Ising model on the quartz net, with J₁, J₂, J₃, J₄, J₄′ and h

The infinite quartz net has sites (1,0,0), (0,1,1), (1,1,2), repeated with periods (2,0,0), (0,2,0) and (0,0,3), with metric R² = 2x² + 2xy + 2y² + z². Each site has a spin σ = ±1, and H = Σ J σᵢσⱼ − Σ h σᵢ, counting each pair once, with couplings labelled by symmetry class.

class | R² | example | pairs per site
1 | 3 | (1,0,0) to (0,1,1) | 2
2 | 6 | (1,0,0) to (1,1,2) | 2
3 | 7 | (−1,0,0) to (0,1,1) | 2
4 | 8 | (1,0,0) to (1,2,0), ends share 1 class-1 neighbour | 2
4′ | 8 | (−1,0,0) to (1,0,0), ends share no class-1 neighbours | 1

Bound the ground-state energy per site, E₀, for (J₁, J₂, J₃, J₄, J₄′, h) = (−8, 3, 6, 4, −1, 12), (3, 2, 3, 2, 2, 17), (3, 1, 2, 2, −1, 21) and (4, −3, 4, 3, 2, 26).

With spatial averages M = ⟨σ⟩ and C = ⟨σᵢσⱼ⟩, the energy per site is E = 2J₁C₁ + 2J₂C₂ + 2J₃C₃ + 2J₄C₄ + J₄′C₄′ − hM. An inequality that holds in every state of a small cluster can be averaged over all the cluster's symmetry images. That makes it a linear constraint on these moments in any configuration, periodic or not. Below, a, b, c, … are the values on a cluster's sites, in order, and brackets give the classes of their pairs. Each step adds a constraint that the last optimum violates, and minimizes E again. The steps were picked from a wider search, with the final certificate known.

For (−8, 3, 6, 4, −1, 12), E = −12M − 16C₁ + 6C₂ + 12C₃ + 8C₄ − C₄′. Term by term, E ≥ −55 at the moments (M, C₁, C₂, C₃, C₄, C₄′) = (1, 1, −1, −1, −1, 1).
On the pair a (−1,0,0), b (0,1,1) [in class 3], L₁ = ⟨(1−a)(1−b)⟩ = 1 − 2M + C₃ ≥ 0. It was −2 at the last optimum; now linear programming gives E ≥ −43 at (0, 1, −1, −1, −1, 1).
On the triangle a (1,0,0), b (−1,2,0), c (0,1,1) [ac, bc in class 1; ab in 4], ⟨(a+b−c)²⟩ = 3 − 4C₁ + 2C₄ ≥ 1, as the sum is odd, so L₂ = 1 − 2C₁ + C₄ ≥ 0. It was −2; now E ≥ −27 at (0, 1, −1, −1, 1, 1).
On (−1,0,0), (1,0,0), (0,1,1) [bc in 1; ac in 3; ab in 4′], (a−b+c)² ≥ 1 gives L₃ = 1 − C₁ + C₃ − C₄′ ≥ 0. It was −2; now E ≥ −26 at (0, 0, −1, −1, −1, 0).
On (1,0,0), (1,2,0), (0,1,1) [ac in 1; bc in 3; ab in 4], (a+b+c)² ≥ 1 gives L₄ = 1 + C₁ + C₃ + C₄ ≥ 0. It was −1; now E ≥ −77/3 at (0, 1/3, −1, −1, −1/3, −1/3).
On (1,0,0), (0,1,1), (1,1,2) [ab, bc in 1; ac in 2], (a−b+c)² ≥ 1 gives L₅ = 1 − 2C₁ + C₂ ≥ 0. It was −2/3; now E ≥ −65/3 at (0, 1/3, −1/3, −1, −1/3, −1/3).
The certificate is E + 65/3 = 6L₁ + (11/3)L₂ + L₃ + (13/3)L₄ + 6L₅ + (2/3)(1 + C₃), in which no term is negative. From above, a search of periodic cells suggests σ = −1 only where 2x − 2y + 3z ≡ 0, 1, 2 mod 6 (18-site cell). Per cell 12 of 36, 24 of 36, 36 of 36, 24 of 36 and 12 of 18 pairs are antiparallel, which matches the optimum, so E₀ = −65/3.
Relative to the ordering energy (a uniformly random configuration’s energy minus this one’s), 65/3, the gap went 154%, 98%, 25%, 20%, 18%, 0, and dropping one constraint reopens it to 55% (L₁), 34% (L₂), 6.2% (L₃), 20% (L₄) or 18% (L₅). For general couplings the multipliers are h/2 on L₁, (2J₄ + J₄′ − 2J₁ − 4J₂)/3 on L₂, −J₄′ on L₃, (2J₁ + 4J₂ + 4J₄ − J₄′)/3 on L₄, 2J₂ on L₅ and (12J₃ + 8J₄′ − 4J₁ − 8J₂ − 8J₄ − 3h)/6 on (1 + C₃). Varying J₂ alone, the proof holds for 0 ≤ J₂ ≤ 7/2.

For (3, 2, 3, 2, 2, 17), E = −17M + 6C₁ + 4C₂ + 6C₃ + 4C₄ + 2C₄′. With L₁ to L₅, E ≥ −27 at (1, −1, −1, 1, −1, −1).
On (1,0,0), (1,2,0) [in class 4], L₆ = ⟨(1−a)(1−b)⟩ = 1 − 2M + C₄ ≥ 0. It was −2; now E ≥ −41/2 at (1/2, −1, −1, 0, 0, −1).
On the sites of L₅, (a+b+c)² ≥ 1 gives L₇ = 1 + 2C₁ + C₂ ≥ 0. It was −2; now E ≥ −61/4 at (1/4, 0, −1, −1/2, −1/2, −1).
On (1,0,0), (3,0,0), (1,2,0) [ac, bc in 4; ab in 4′], (a+b+c)² ≥ 1 gives L₈ = 1 + 2C₄ + C₄′ ≥ 0. It was −1; now E ≥ −29/2 at (1/2, 0, −1, 0, 0, −1).
On (−1,0,0), (1,0,0) [in class 4′], L₉ = ⟨(1−a)(1−b)⟩ = 1 − 2M + C₄′ ≥ 0. It was −1; now E ≥ −41/3 at (1/3, 0, −1, −1/3, −1/3, −1/3).
On (1,0,0), (1,2,0), (1,1,2) [ac, bc in 2; ab in 4], (a+b+c)² ≥ 1 gives L₁₀ = 1 + 2C₂ + C₄ ≥ 0. It was −4/3; now E ≥ −13 at (1/3, −1/3, −1/3, −1/3, −1/3, −1/3).
On the tetrahedron a (1,0,0), b (1,2,0), c (0,1,1), d (2,1,1) [ac, bd in 1; ad, bc in 3; ab, cd in 4], ⟨(a+b+c+d−1)²⟩ = 5 − 8M + 4C₁ + 4C₃ + 4C₄ ≥ 1, so L₁₁ = 1 − 2M + C₁ + C₃ + C₄ ≥ 0. It was −2/3; now E ≥ −57/5 at (3/5, −1/5, −3/5, 1/5, 1/5, 1/5).
On the tetrahedron a (1,0,0), b (1,2,0), c (0,1,1), d (1,1,2) [ac, cd in 1; ad, bd in 2; bc in 3; ab in 4], ⟨(a+b+c+d−1)²⟩ = 5 − 8M + 4C₁ + 4C₂ + 2C₃ + 2C₄ ≥ 1, so L₁₂ = 2 − 4M + 2C₁ + 2C₂ + C₃ + C₄ ≥ 0. It was −8/5; now E ≥ −10 at (0, −1/3, −1/3, −1, 1/3, −1).
On the tetrahedron a (−1,0,0), b (1,0,0), c (0,−1,1), d (0,1,1) [ac, bd in 1; ad, bc in 3; ab, cd in 4′], ⟨(a+b+c+d−1)²⟩ = 5 − 8M + 4C₁ + 4C₃ + 4C₄′ ≥ 1, so L₁₃ = 1 − 2M + C₁ + C₃ + C₄′ ≥ 0. It was −4/3; now E ≥ −9 at (1/3, 1/3, −1/3, −1/3, −1/3, −1/3).
The certificate is E + 9 = L₁ + (1/2)L₂ + (1/2)L₉ + (3/2)L₁₁ + 2L₁₂ + (3/2)L₁₃. Take σ = −1 only where 2x − 2y + 3z ≡ 0, 1 mod 6 (18-site cell). Per cell 12 of 36, 24 of 36, 24 of 36, 24 of 36 and 12 of 18 pairs are antiparallel, which matches the optimum, so E₀ = −9.
Relative to the ordering energy, 9, the gap went 200%, 128%, 69%, 61%, 52%, 44%, 27%, 11%, 0, and dropping one constraint reopens it to 4.8% (L₁), 2.8% (L₁₁), 27% (L₁₂) or 11% (L₁₃). Dropping just L₂ or L₉ costs nothing. The simpler choice of σ = −1 only where 3x − 3y + z ≡ 0, 5, 7 mod 9 (9-site cell) has moments (1/3, 1/3, −1/9, −1/3, −1/3, −1/3), so the certificate's nonzero term is L₁₂ = 4/9, and it lies 2·(4/9) = 8/9 above the lower bound.

For (3, 1, 2, 2, −1, 21), E = −21M + 6C₁ + 2C₂ + 4C₃ + 4C₄ − C₄′. With L₁ to L₁₃, E ≥ −18 at (1, −1, 1, 1, 1, 1).
On (1,0,0), (0,1,1) [in class 1], L₁₄ = ⟨(1−a)(1−b)⟩ = 1 − 2M + C₁ ≥ 0. It was −2; now E ≥ −23/2 at (1/2, 0, 0, 0, 0, 1).
On a (1,0,0), b (1,2,0), c (0,1,1), d (2,1,1), e (1,1,2) [ac, bd, ce, de in 1; ae, be in 2; ad, bc in 3; ab, cd in 4], ⟨(a+b+c+d+e−2)²⟩ = 9 − 20M + 8C₁ + 4C₂ + 4C₃ + 4C₄ ≥ 1, so L₁₅ = 2 − 5M + 2C₁ + C₂ + C₃ + C₄ ≥ 0. It was −1/2; now E ≥ −21/2 at (1/2, 0, 1/2, 0, 0, 1).
The certificate is E + 21/2 = (7/4)L₁ + (7/4)L₆ + (1/4)L₁₁ + (7/4)L₁₄ + 2L₁₅ + (1 − C₄′). Take σ = −1 only at (1,0,0), (3,0,0), (1,1,2), (3,3,2), (2,1,4), (2,3,4), with periods (4,0,0), (0,4,0), (0,0,6) (24-site cell). Per cell 24 of 48, 12 of 48, 24 of 48, 24 of 48 and 0 of 24 pairs are antiparallel, which matches the optimum, so E₀ = −21/2.
Relative to the ordering energy, 21/2, the gap went 71%, 9.5%, 0, and dropping one constraint reopens it to 4.8% (L₁), 11% (L₆), 1.6% (L₁₁), 14% (L₁₄) or 9.5% (L₁₅). As M = 1/2 − (1/4)L₁ − (1/4)L₆ + (1/4)L₁₁ − (1/4)L₁₄, any configuration within ε of E₀ has 1/2 − (1/7)ε ≤ M ≤ 1/2 + ε.

For (4, −3, 4, 3, 2, 26), E = −26M + 8C₁ − 6C₂ + 8C₃ + 6C₄ + 2C₄′. With L₁ to L₁₅, E ≥ −19 at (1/2, 0, 1, 0, 0, 0).
On the sites of L₁₀, (a+b−c)² ≥ 1 gives L₁₆ = 1 − 2C₂ + C₄ ≥ 0. It was −1; now E ≥ −16 at (1/2, 0, 1/2, 0, 0, 0).
On a cluster of 16 sites, optimized weights (not listed), checked on all 2¹⁶ states, give L₁₇ = 21 − 38M + 9C₁ − 7C₂ + 14C₃ + 9C₄ + 4C₄′ ≥ 0. It was −3/2; now E ≥ −170/11 at (4/11, −3/11, 7/11, −3/11, 3/11, 3/11).
The certificate is E + 170/11 = (15/11)L₁ + L₁₁ + (6/11)L₁₃ + (35/11)L₁₄ + (19/11)L₁₆ + (4/11)L₁₇. Take σ = −1 only where y + 4z ≡ 0, 1, 2 mod 8 (12-site cell). Per cell 16 of 24, 4 of 24, 16 of 24, 8 of 24 and 4 of 12 pairs are antiparallel, and the moments are (1/3, −1/3, 2/3, −1/3, 1/3, 1/3), so −170/11 ≤ E₀ ≤ −46/3. The gap, (4/11)·(1/3) = 4/33, comes from L₁₇ = 1/3. The search did not close it.
Relative to the ordering energy, 46/3, the gap went 24%, 4.3%, 0.79%, and dropping one constraint widens it to 3.1% (L₁), 3.2% (L₁₁), 4.3% (L₁₃), 15% (L₁₄), 8.9% (L₁₆) or 4.3% (L₁₇). The simpler choice of σ = −1 only where 3y + z ≡ 0, 1, 8 mod 9 (9-site cell) has moments (1/3, −1/3, 5/9, −1/9, 1/9, 1/9), so the certificate's nonzero terms are L₁ = 2/9 and L₁₇ = 4/3, and it lies (15/11)·(2/9) + (4/11)·(4/3) = 26/33 above the lower bound.

The searches whose results were kept took 2 s.